Casimir bounds for a Heisenberg magnet in a field on an infinite decorated chain of three sites per cell

Site i has spin sᵢ and spin vector Sᵢ (ħ = 1). H is the sum of h over all shifts of the site numbers by multiples of 3. Enclose the ground-state energy per cell, e₀, for
  (a) h = S₁·S₃ + 3S₁·S₅ + S₂·S₃ + S₂·S₅ + 2S₂·S₆ − 9(S₁ᶻ + S₂ᶻ + S₃ᶻ), with all spins 1
  (b) h = S₁·S₃ + S₁·S₅ + 4S₂·S₃ + S₂·S₅ + S₂·S₆ − 4(S₁ᶻ + S₂ᶻ + S₃ᶻ), with all spins 1/2

Bounds are rounded outwards (lower ones down, upper ones up). Percentages come from the rounded numbers as printed.

(a) Giving each term its own lowest eigenvalue, e₀ ≥ −43. Larger blocks can do better, and the addition of angular momenta solves some of them. Translates of a term count as the same term.

If the spins of two groups of sites add up to p ≥ q, the scalar product of their spin vectors is at least −q(p + 1). Two groups of sites whose spins add up to p and q have, at total spin S, a scalar product of at least [S(S+1) − p(p+1) − q(q+1)]/2. When a block's field μ equals one of its allowed values of S, S(S+1)/2 − μS is least there. Allowing single bonds to take shares of the field, write h as the sum of the left sides in
  (5/4)(−S₁·S₃) ≥ −5/4
  (9/4)[S₁·S₃ − 2(S₁ + S₃)ᶻ] ≥ (9/4)[(6 − 2·2)/2 − 4] = −27/4
  (3/2)[S₁·S₅ − (S₁ + S₅)ᶻ] ≥ (3/2)[(2 − 2·2)/2 − 1] = −3
  (3/2)[S₁·S₅ − 2(S₁ + S₅)ᶻ] ≥ (3/2)[(6 − 2·2)/2 − 4] = −9/2
  S₅·S₂ ≥ −1·2 = −2
  S₂·S₃ − 2(S₂ + S₃)ᶻ ≥ (6 − 2·2)/2 − 4 = −3
  (3/2)[S₂·S₆ − (S₂ + S₆)ᶻ] ≥ −3
  (1/2)[S₂·S₆ − 2(S₂ + S₆)ᶻ] ≥ (1/2)[(6 − 2·2)/2 − 4] = −3/2
The shared terms add up: −5/4 + 9/4 = 1 for S₁·S₃; −(9/4)·2 − 3/2 − (3/2)·2 = −9 for S₁ᶻ; −(9/4)·2 − 1·2 − 3/2 − (1/2)·2 = −9 for S₃ᶻ; 3/2 + 3/2 = 3 for S₁·S₅; −3/2 − (3/2)·2 − 1·2 − 3/2 − (1/2)·2 = −9 for S₂ᶻ; 3/2 + 1/2 = 2 for S₂·S₆. So e₀ ≥ −25.

Allowing stars (a site with some of its neighbours), write h as the sum of the left sides in
  S₁·S₃ − 2(S₁ + S₃)ᶻ ≥ −3
  S₅·S₂ − (S₂ + S₅)ᶻ ≥ (2 − 2·2)/2 − 1 = −2
  S₅·(S₁ + S₆) − 3(S₁ + S₅ + S₆)ᶻ ≥ (12 − 2 − 6)/2 − 9 = −7
  2[S₅·(S₁ + S₉) − 2(S₁ + S₅ + S₉)ᶻ] ≥ 2[(6 − 2 − 6)/2 − 4] = −10
Here −1·2 − 1·3 − 2·2 = −9 for S₁ᶻ, S₃ᶻ, S₂ᶻ; 1 + 2 = 3 for S₁·S₅. So e₀ ≥ −22.

Over all pairs of a group with total spin S, Σ Sᵢ·Sⱼ = [S(S+1) − Σ sᵢ(sᵢ+1)]/2. Allowing fully connected groups, write h as the sum of the left sides in
  S₁·S₃ − 2(S₁ + S₃)ᶻ ≥ −3
  (5/4)[S₁·S₅ − 2(S₁ + S₅)ᶻ] ≥ (5/4)[(6 − 2·2)/2 − 4] = −15/4
  S₅·(S₁ + S₉) − 3(S₁ + S₅ + S₉)ᶻ ≥ −7
  (1/4)S₅·(S₁ + S₂ + S₈) ≥ −(1/4)·1·4 = −1
  (1/2)[S₅·(S₁ + S₆ + S₉) − 3(S₁ + S₅ + S₆ + S₉)ᶻ] ≥ (1/2)[(12 − 2 − 12)/2 − 9] = −5
  (1/2)[S₂·S₅ + S₂·S₆ + S₅·S₆ − 2(S₂ + S₅ + S₆)ᶻ] ≥ (1/2)[(6 − 3·2)/2 − 4] = −2
Here −1·2 − (5/4)·2 − 1·3 − (1/2)·3 = −9 for S₁ᶻ; −1·2 − 1·3 − (1/2)·6 − (1/2)·2 = −9 for S₃ᶻ; 5/4 + 1 + 1/4 + 1/2 = 3 for S₁·S₅; −(5/4)·2 − 1·3 − (1/2)·3 − (1/2)·4 = −9 for S₂ᶻ; 1 + 1/2 + 1/2 = 2 for S₂·S₆; (1/4)·2 + 1/2 = 1 for S₂·S₅; 1/2 + 1/2 = 1 for S₂·S₃. So e₀ ≥ −87/4 = −21.75. Allowing bipartite blocks (two groups with every bond between them) gains nothing.

For an upper bound, take the state, repeated every six sites, with
  S₄ + S₁₂ (spin 2) and S₈ coupled to spin 2 up, with scalar product −1 and ⟨S₄ᶻ⟩ = ⟨S₁₂ᶻ⟩ = 5/6, ⟨S₈ᶻ⟩ = 1/3
  S₁ᶻ = S₃ᶻ = S₅ᶻ = 1
In a group of sites at its largest spin p, Sᵢ acts as sᵢ/p times the group's spin, and an inner bond gives sᵢsⱼ. The moments follow from a rule: if spins p and q are coupled to total spin S with Sᶻ = S, the first has the mean z component [S(S+1) + p(p+1) − q(q+1)]/(2S + 2). A bond between separate factors of the state gives ⟨Sᵢᶻ⟩⟨Sⱼᶻ⟩. Two cells give e₀ ≤ [1 + 3 + 1/3 + 1/3 + 2·(−1/2) + (5/6)·(5/6) + 3·(−1/2) + 5/6 + 1/3 + 2 − 9·5]/2 = −1403/72 ≤ −19.4861.

Hence −21.75 ≤ e₀ ≤ −19.4861, a gap of 12% of the trial energy's depth below the spectrum's mean (at 0).

(b) Term by term, e₀ ≥ −12.

Allowing single bonds to take shares of the field, write h as the sum of the left sides in
  2(−S₁ᶻ) ≥ −1
  S₁·S₃ − (S₁ + S₃)ᶻ ≥ (2 − 2·(3/4))/2 − 1 = −3/4
  S₁·S₅ − (S₁ + S₅)ᶻ ≥ −3/4
  S₅·S₂ ≥ −(1/2)·(3/2) = −3/4
  S₂·S₃ ≥ −3/4
  3[S₂·S₃ − (S₂ + S₃)ᶻ] ≥ 3[(2 − 2·(3/4))/2 − 1] = −9/4
  S₂·S₆ ≥ −3/4
Here −2 − 1 − 1 = −4 for S₁ᶻ; −1 − 3 = −4 for S₃ᶻ, S₂ᶻ; 1 + 3 = 4 for S₂·S₃. So e₀ ≥ −7.

Allowing stars, write h as the sum of the left sides in
  −S₁ᶻ ≥ −1/2
  S₂·S₃ − (S₂ + S₃)ᶻ ≥ −3/4
  S₅·(S₁ + S₆) − (3/2)(S₁ + S₅ + S₆)ᶻ ≥ (15/4 − 3/4 − 2)/2 − 9/4 = −7/4
  (1/2)S₂·(S₃ + S₆) ≥ −(1/2)·(1/2)·2 = −1/2
  (1/2)S₅·(S₂ + S₆ + S₈ + S₉) ≥ −(1/2)·(1/2)·3 = −3/4
  S₃·(S₁ + S₂) − (3/2)(S₁ + S₂ + S₃)ᶻ ≥ −7/4
Here −1 − 1·(3/2) − 1·(3/2) = −4 for S₁ᶻ, S₂ᶻ, S₃ᶻ; 1 + 1 + 1/2 + 1/2 + 1 = 4 for S₂·S₃; 1/2 + 1/2 = 1 for S₂·S₆; (1/2)·2 = 1 for S₂·S₅. So e₀ ≥ −6.

Allowing fully connected groups, write h as the sum of the left sides in
  −S₁ᶻ ≥ −1/2
  S₂·S₃ − (S₂ + S₃)ᶻ ≥ −3/4
  S₅·(S₁ + S₆) − (3/2)(S₁ + S₅ + S₆)ᶻ ≥ −7/4
  S₃·(S₁ + S₂) − (3/2)(S₁ + S₂ + S₃)ᶻ ≥ −7/4
  S₂·S₅ + S₂·S₆ + S₅·S₆ ≥ (3/4 − 3·(3/4))/2 = −3/4
Here −1 − 1·(3/2) − 1·(3/2) = −4 for S₁ᶻ, S₂ᶻ, S₃ᶻ; 1 + 1 + 1 + 1 = 4 for S₂·S₃. So e₀ ≥ −11/2 = −5.5. Allowing bipartite blocks gains nothing.

For an upper bound, take the state, repeated every three sites, with
  the singlet S₂·S₃ = −3/4
  S₁ᶻ = 1/2
This gives ⟨h⟩ = 4·(−3/4) − 4·(1/2) = −5.

Hence −5.5 ≤ e₀ ≤ −5, a gap of 10% of the trial energy's depth below the spectrum's mean (at 0). A ring of 12 sites gives −5.063 (uncertified).